Stretching zero-point energy of HBaCl

Consider the 2 bonds of HBaCl, leaving out all other motion: 1 is Ba–Cl (2.740 Å, a = 1.21 Å⁻¹); 2 is Ba–H (2.275 Å, a = 0.954 Å⁻¹). With Δrᵢ a bond's extension and aᵢ its Morse parameter, let xᵢ = aᵢΔrᵢ ∈ ℝ, pᵢ = −i∂/∂xᵢ and yᵢ = 1 − exp(−xᵢ). Wilson's kinetic matrix and B3LYP/def2-TZVPP force constants, rounded and without couplings under 0.4%, give symmetric matrices g and f. In cm⁻¹, H = p·gp + y·fy, with

p·gp = 0.885p₁² + 15.3p₂² − 0.13p₁p₂,
y·fy = 19700y₁² + 21500y₂² + 3100y₁y₂.

Bound its lowest eigenvalue E. All claims are about this model, not about experiment.

Bounds, including any figure marked "at least" or "at most", are rounded outwards (lower ones down, upper ones up); within lower bounds, ε and d·η/2 are rounded up, and the bonds' energies down. The percentages below come from the printed numbers.

Uncoupled, each bond would be a Morse oscillator with energy √(gᵢᵢfᵢᵢ) − gᵢᵢ/4, in all 131.8185 + 569.7166 = 701.5351. Since |2gᵢⱼpᵢpⱼ| ≤ ε(gᵢᵢpᵢ² + gⱼⱼpⱼ²) for ε = |gᵢⱼ|/√(gᵢᵢgⱼⱼ), and likewise for f, paying for the cross terms leaves the shares (0.982, 0.982) of the gᵢᵢ and (0.924, 0.924) of the fᵢᵢ. So E ≥ 125.55 + 542.57 = 668.12, and with one quantum in bond 1 the next level is at least 917.94.

Completing a square with any vector field F(x) gives p·gp ≥ div F − F·g⁻¹F. Take F = N(y − η) for a matrix N with diagonal d, so that div F = Σdᵢ(1 − yᵢ), and put η = f⁻¹d/2. What remains is a quadratic form, and

E ≥ tr N − d·η/2 whenever f − Nᵀg⁻¹N ⪰ 0.

For N = diag(124, 564.9) that matrix has the pivots 2320, 1.77, and E ≥ 688.9 − 3.80. The choice N = √(gf) makes the matrix vanish. Its trace is half the sum of the harmonic frequencies 263.3, 1146.9, which before their rounding is at least 705.11691. It has d = (131.66, 573.45) and η = (0.00231, 0.0132), whose unrounded values give d·η/2 ≤ 3.92796. A rounded version that passes the test exactly is N = [131.66, −0.04; 31.82, 573.45], which gives 701.1821.

From above, take the product of exp(−bᵢ(1 − mᵢ)xᵢ + bᵢyᵢ), with b = (149.2, 37.49) and means ⟨y⟩ = m = (0.00231, 0.0132). Its energy is 348.881 (kinetic) + 348.824 (variances) + 3.946 (m·fm). Ritz's method multiplies it by polynomials in y. Each distance below is to the best opposite bound, 701.189726 or 701.189729, relative to the anharmonic correction 3.92796.

method | bound | distance | time
N diagonal | ≥ 685.10 | 410% | 20 ms
N full (4 entries) | ≥ 701.18895 | 0.020% | 2 ms
degree 0 (1 function) | ≤ 701.66 | 12% | 10 ms
degree 2 (6 functions) | ≤ 701.1948 | 0.13% | 10 ms
degree 4 (15 functions) | ≤ 701.189745 | 0.00048% | 10 ms
degree 6 (28 functions) | ≤ 701.189729 | 7.6×10⁻⁵% | 10 ms

Temple's inequality, with the variance 0.0003490 at degree 6 and the next level's bound 917.94, gives E ≥ 701.189726. That beats the full N. So 701.189726 ≤ E ≤ 701.189729 for HBaCl, and the uncoupled value is too high by at least 0.34.

Relative to the diagonal, bonds 1 and 2 are coupled by −0.018 in g and 0.075 in f, and their y's have correlation −0.036 in the Ritz state. Ignoring it costs at most 17 from below (N diagonal) and at most 0.48 from above (a product).

For other masses, recalculate the full N, and the Ritz value at degree 6 with b and m adapted to the new g. A deuteron on bond 2 makes g₂₂ = 7.69 and 536.09756 ≤ E ≤ 536.09837.

Gaps and ratios use the printed bounds unless stated. Intermediate decimals and uncertified values are each rounded from full precision. The final lower bound is from Temple's inequality. The rounded N that is printed proves less.